Bounds on the width of the lowest band of a planar rotor in the potential −cos φ + 15 cos 3φ

A planar rotor has H = (n − g)² + V in units of its rotational constant, with V = −cos φ + 15 cos 3φ and n = −i d/dφ on functions of period 2π. A flux of g quanta threads its ring. V has local minima of −15.5 at φ ≈ ±1.04; a local minimum of −14.0 at φ = π; a local maximum of 14.0 at φ = 0; local maxima of 15.5 at φ ≈ ±2.10. Bound the width of the lowest band, Δ, which is the ground energy at g = ½ minus that at g = 0.

Bounds, including derived ones, are rounded outwards (lower ones down, upper ones up). The relative width of Δ's interval comes from the printed numbers.

Gauging g away makes ψ periodic at g = 0 and antiperiodic at g = ½. Let E₀ be the lowest periodic level, and E₊ and E₋ the lowest even and odd antiperiodic ones, so that Δ = min(E₊, E₋) − E₀. In z = cos φ, V = 60z³ − 46z. Each of these states has the sign of a known function G, so μₜ = ∫zᵗ Gψ dφ are moments of a positive measure (Handy and Bessis). Write (H − E)Gh = GR, with primes for d/dz. Then ∫GRψ = 0 for h = zᵗ is their recursion, and their Hankel minors are nonnegative.
For E₀, with G = 1 and μ₀ = 1:
  R = (z² − 1)h″ + zh′ + (60z³ − 46z − E)h
  60μₜ₊₃ − 46μₜ₊₁ + [t² − E]μₜ − t(t − 1)μₜ₋₂ = 0
  μ₃ = (E + 46μ₁)/60
  μ₄ = (−μ₁ + Eμ₁ + 46μ₂)/60
  μ₅ = (60 + 23E + 1058μ₁ − 120μ₂ + 30Eμ₂)/1800
  μ₂μ₄ − μ₃² = (−E² − 92Eμ₁ − 2116μ₁² − 60μ₁μ₂ + 60Eμ₁μ₂ + 2760μ₂²)/3600 ≥ 0
For E₊, with G = cos(φ/2) and μ₀ = 1:
  R = (z² − 1)h″ + (2z − 1)h′ + (60z³ − 46z + 0.25 − E)h
  60μₜ₊₃ − 46μₜ₊₁ + [0.25(2t + 1)² − E]μₜ − tμₜ₋₁ − t(t − 1)μₜ₋₂ = 0
  μ₃ = (−1 + 4E + 184μ₁)/240
  μ₄ = (4 − 9μ₁ + 4Eμ₁ + 184μ₂)/240
  μ₅ = (217 + 92E + 4472μ₁ − 750μ₂ + 120Eμ₂)/7200
  μ₂μ₄ − μ₃² = (−1 + 8E − 16E² + 368μ₁ − 1472Eμ₁ + 960μ₂ − 33856μ₁² − 2160μ₁μ₂ + 960Eμ₁μ₂ + 44160μ₂²)/57600 ≥ 0
For E₋, with G = sin(φ/2) and μ₀ = 1:
  R = (z² − 1)h″ + (2z + 1)h′ + (60z³ − 46z + 0.25 − E)h
  60μₜ₊₃ − 46μₜ₊₁ + [0.25(2t + 1)² − E]μₜ + tμₜ₋₁ − t(t − 1)μₜ₋₂ = 0
  μ₃ = (−1 + 4E + 184μ₁)/240
  μ₄ = (−4 − 9μ₁ + 4Eμ₁ + 184μ₂)/240
  μ₅ = (217 + 92E + 3992μ₁ − 750μ₂ + 120Eμ₂)/7200
  μ₂μ₄ − μ₃² = (−1 + 8E − 16E² + 368μ₁ − 1472Eμ₁ − 960μ₂ − 33856μ₁² − 2160μ₁μ₂ + 960Eμ₁μ₂ + 44160μ₂²)/57600 ≥ 0

An h with R > 0 contradicts this, and so excludes E. For G = cos(φ/2) and E = −8.5,
  h = −z⁷ + 10z⁶ − 12z⁴ − 6z³ + 4z² + 4.17z + 1.43
  h′ = −7z⁶ + 60z⁵ − 48z³ − 18z² + 8z + 4.17
  h″ = −42z⁵ + 300z⁴ − 144z² − 36z + 8
  R = −60z¹⁰ + 600z⁹ + 46z⁸ − 1244.75z⁷ + 154.5z⁶ + 774z⁵ − 118.8z⁴ − 174.7z³ + 29.18z² + 7.0475z + 0.3425
R is positive for −1 < z < 1, with minimum 0.025 at z ≈ 0.473. As h > 0 too, the local energy E + R/h exceeds E, and E₊ > −8.5 (Barta).
The table has the best bounds found as more moments are used, each with an exactly checked h. Diagonalization guides the search for E.

moments up to | E₀ | E₊ | E₋ | Δ | seconds
z⁴ | [−15.33, 14.52] | [−15.28, 14.67] | [−14.55, 15.85] | ≤ 30 | 0.06
z⁶ | [−11.18, 0.40] | [−11.21, 5.17] | [−10.83, 1.62] | ≤ 12.8 | 0.08
z⁸ | [−11.00, 0.06] | [−9.36, −6.84] | [−10.14, −5.42] | ≤ 4.16 | 0.08
z¹⁰ | [−8.51, −6.95] | [−8.33, −7.19] | [−8.20, −7.58] | ≤ 0.93 | 0.09
z¹² | [−7.98, −7.82] | [−7.97, −7.84] | [−7.96, −7.71] | ≤ 0.14 | 0.1
z¹⁶ | [−7.9097, −7.9032] | [−7.9080, −7.9040] | [−7.8613, −7.8597] | ≤ 0.0057 | 0.1
z²⁰ | [−7.906501, −7.906417] | [−7.906108, −7.906086] | [−7.860534, −7.860500] | [0.000309, 0.000415] | 0.2
z²⁴ | [−7.90645917, −7.90645901] | [−7.906096223, −7.906096152] | [−7.86051569, −7.86051544] | [0.000362787, 0.000363018] | 0.3

The last interval for Δ has a width of 6.4×10⁻⁴ times its midpoint. At g = ½ the ground state is even about φ = 0 in this gauge, and the first excitation energy lies in [0.045580462, 0.045580783].

The same method gives Δ as the moment of inertia is scaled, with V and the unit of energy kept. The factors 2 and 3 were not tried, as diagonalization gives too small a Δ there.

factor | Δ
0.5 | [0.029975, 0.029988]
1 | [0.000362787, 0.000363018]